Weighted clusters for the spin-1/2 Heisenberg model on the square-kagome lattice with centred octagons, J = (0.3, 1, 0.4, 1)

Spins 1/2 sit on the infinite square-kagome lattice with centred octagons. Its 2D cell has seven sites (A, B1, B2, C1 to C4), and C2(0,1) is C2 shifted by (0,1) cells. Each cell's 20 bonds form four symmetry classes:
class 1, J₁ = 0.3: B1–C1, B1–C2, B1–C3, B1–C4, B2–C1, B2–C2(0,1), B2–C3(1,0), B2–C4(1,1) (making a connected net)
class 2, J₂ = 1: C1–C2(0,1), C1–C3, C2–C4, C3–C4(0,1) (making squares)
class 3, J₃ = 0.4: A–B1, A–B1(1,0), A–B2, A–B2(0,−1) (spokes, making a connected net)
class 4, J₄ = 1: A–C1, A–C2, A–C3(1,0), A–C4(1,0) (spokes, making four-arm stars)
H = Σ J Sᵢ·Sⱼ counts each bond once, with ħ = 1. Bound the ground-state energy per site, e.

Bounds are rounded outwards (lower ones down, upper ones up). Unless stated otherwise, gaps and percentages come from the printed numbers.

Let c₁, c₂, c₃, c₄ be the means of ⟨S·S⟩ over each class. Then e = (12/35)c₁ + (4/7)c₂ + (8/35)c₃ + (4/7)c₄. Adding angular momenta shows 2c₂ + c₄ ≥ −5/4 on a three-arm star (C1, A, C3, C2(0,1)), 4c₄ ≥ −3/2 on a four-arm star (A, C1, C2, C3(1,0), C4(1,0)), 2c₁ + c₂ ≥ −3/4 on a triangle (B1, C1, C3) and c₁ + c₃ + c₄ ≥ −3/4 on a triangle (A, B2, C1). Multiplying by 9/35, 3/140, 2/35 and 8/35 and summing gives e ≥ −0.5679.

Any state bounds e from above. These repeat a unit along the given cell vectors, perhaps with commuting or disjoint gates on top, so that interval arithmetic can evaluate them on the infinite lattice.
optimized unit | repeated by | e ≤
14 unentangled spins | (1,1) (1,−1) | −0.2976
14 spins with 40 commuting gates exp(−iθSᶻSᶻ), one a bond, in local axes | (1,1) (1,−1) | −0.4001
two 14-site clusters | (2,−2) (1,1) | −0.3983
two 14-site clusters joined by four 4-site and two 3-site gates | (2,−2) (1,1) | −0.4180

For Anderson's cluster bound, spread one cell's total couplings, 2.4 for c₁, 4 for c₂, 1.6 for c₃ and 4 for c₄, over the matching terms in a cluster, to make an operator W. Averaged over its symmetry copies, ⟨W⟩ = 7e in the ground state, so e ≥ λ/7 for its lowest eigenvalue λ. The weights can be tuned, and other terms added with weights that cancel over equivalent places, since neither changes that average. These are six of 49 clusters tried with tuned weights, each the best trade-off of bound and simplicity in its size range, except V, picked as a weaker contrast:
I, C1 with its five neighbours: C1, A, B1, B2, C3, C2(0,1)
II, C1 with its five neighbours and two further sites: C1, A, B1, B2, C3, C2(0,1), C2, C3(1,0)
III, C1 with its five neighbours and five further sites: C1, A, C3, C2(0,1), C4(0,1), B1, B2, C2, C3(1,0), A(−1,0), A(0,1)
IV, a class-4 bond with seven of its nine neighbours and three further sites: A, C1, C4(1,0), C3, C2(0,1), C4(0,1), B1, B2, C2, C3(1,0), A(−1,0), A(0,1)
V, a class-2 square with its eight neighbours: C1, C3, C4(0,1), C2(0,1), B1, B2, B1(0,1), B2(−1,0), A, A(−1,0), A(0,1), A(−1,1)
VI, C1 with its five neighbours and eight further sites: C1, A, C3, C2(0,1), C4(0,1), C4(1,0), B1, B2, B1(0,1), B2(−1,0), A(−1,0), A(0,1), C2, C3(1,0)

The table has certified lower bounds on e, with the number of free weights in brackets. The gap is from a row's best bound to the best trial state's energy, relative to that energy's magnitude, 0.4180.
cluster | sites | bonds by class | equal weights | tuned weights | added pair terms | added four-site terms | gap | seconds
I | 6 | 4+2+2+1 | −0.6398 | −0.5187 (1) | none free | none free | 24% | <0.1
II | 8 | 6+2+2+3 | −0.5363 | −0.4899 (3) | none free | −0.4891 (4) | 17% | 0.1
III | 11 | 6+4+4+5 | −0.5377 | −0.4692 (6) | −0.4666 (12) | −0.4633 (72) | 11% | 4
IV | 12 | 6+4+4+6 | −0.5310 | −0.4632 (7) | −0.4567 (17) | not run | 9.3% | 0.6
V | 12 | 8+4+8+4 | −0.4990 | none free | none free | none free | 19% | <0.1
VI | 14 | 10+4+6+6 | −0.5277 | −0.4602 (10) | −0.4532 (26) | not run | 8.4% | 3
On VI, tuned weights close 62% of the gap from −0.5277 and added pair terms 6.4%. The 11 sites of III beat the 12 of V by 0.0357.

Number the sites of VI from 1 to 14. Each row's terms share its weight evenly.
for | terms | equal weight | mean in a ground state of that W | tuned weight
c₁ | 1–7, 1–8 | 0.48 | −0.171 | 0.92
c₁ | 3–7, 4–8 | 0.48 | 0.127 | 0.54
c₁ | 3–10, 4–9 | 0.48 | 0.177 | 0.46
c₁ | 5–9, 5–10 | 0.48 | −0.210 | 0.1
c₁ | 7–13, 8–14 | 0.48 | −0.526 | 0.38
c₂ | 1–3, 1–4 | 2 | −0.437 | 2.81
c₂ | 3–5, 4–5 | 2 | −0.452 | 1.19
c₃ | 2–7, 2–8 | 8/15 | 0.188 | 1.2
c₃ | 7–11, 8–12 | 8/15 | −0.340 | 0.22
c₃ | 9–12, 10–11 | 8/15 | −0.523 | 0.18
c₄ | 1–2 | 2/3 | −0.191 | 1.49
c₄ | 2–6 | 2/3 | −0.497 | 0.38
c₄ | 2–13, 2–14 | 4/3 | −0.330 | 0.98
c₄ | 3–11, 4–12 | 4/3 | −0.276 | 1.15
Equal weights let c₁ be −0.526 on 7–13 but 0.177 on the equivalent 3–10. Tuning gives these two terms the weights 0.19 and 0.23, and both means become −0.020 in a mixture of the tuned W's lowest states. For total Sᶻ = 1, 2, 3, 4, 5, W's lowest levels are −3.2210, −3.2210, −3.2210, −3.1812, −1.9868, and no other sector goes below the least of them. With these rounded weights, interval Cholesky factorization proves W ≥ −3.2211, so e ≥ −0.4602.

That optimum still tells apart operators that the lattice makes equivalent. Added terms equalize the sets (a), (b) and (c) in turn, each the best of up to four tried, using three of the 16 further free weights.
set | added terms | mean just before its turn | weight
(a) | S·S on 1–6 | 0.122 | −0.123
(a) | S·S on 13–14 | 0.240 | 0.123
(b) | S·S on 1–13, 1–14 | 0.135 | −0.274
(b) | S·S on 6–13, 6–14 | 0.213 | 0.274
(c) | S·S on 6–7, 6–8 | 0.189 | 0.082
(c) | S·S on 7–14, 8–13 | 0.063 | −0.082
The 14 earlier weights are now 1.094, 0.524, 0.405, 0.111, 0.266, 2.845, 1.155, 1.25, 0.206, 0.144, 1.488, 0.446, 1.007, 1.059. With this rounding, W ≥ −3.1903, so e ≥ −0.4558, a gain of 0.0044. With unrounded weights, the three steps bring 34%, 47% and 19% of the gain. The table's −0.4532 comes from a separate certificate, with all 26 free weights tuned to seven decimals.

The best lower bound is the table's entry for VI with added pair terms, whose certificate isn't printed. So −0.4532 ≤ e ≤ −0.4180, which is 0.1204 to 0.1556 below the unentangled state's −0.2976. Diagonalizing 14 sites with periods (1,1) (1,−1) gives an uncertified −0.4478.
uncertified mean | optimum of cluster VI | best trial state | difference × coefficient in e
c₁ | −0.0190 | −0.0179 | 0.0004
c₂ | −0.4194 | −0.4056 | 0.0079
c₃ | −0.2161 | −0.1161 | 0.0229
c₄ | −0.2758 | −0.2689 | 0.0039
The last column adds up to 0.0351, which differs from cluster VI's gap of 0.0352 owing to rounding.

Retuning cluster IV, without added terms, at other values of J₁ gives these bounds, beside its uncertified means:
J₁ | e ≥ | c₁ | c₂ | c₃ | c₄
−0.3 | −0.4782 | 0.06 | −0.41 | −0.26 | −0.29
−0.1 | −0.4670 | 0.04 | −0.42 | −0.26 | −0.29
0.1 | −0.4612 | 0.01 | −0.43 | −0.24 | −0.28
0.5 | −0.4759 | −0.08 | −0.39 | −0.16 | −0.30
0.7 | −0.5022 | −0.15 | −0.32 | −0.08 | −0.31
1.1 | −0.6081 | −0.30 | −0.11 | 0.07 | −0.33
Used as a trial state at another J₁, the original ground state has energy e + ((8/7)c₁)(J₁ − 0.3), which can't be below that row's bound. Since e ≤ −0.4180, J₁ = 0.7 gives c₁ ≥ (−0.5022 + 0.4180)/(16/35) ≥ −0.185 and J₁ = −0.3 gives c₁ ≤ (−0.4782 + 0.4180)/(−24/35) ≤ 0.088.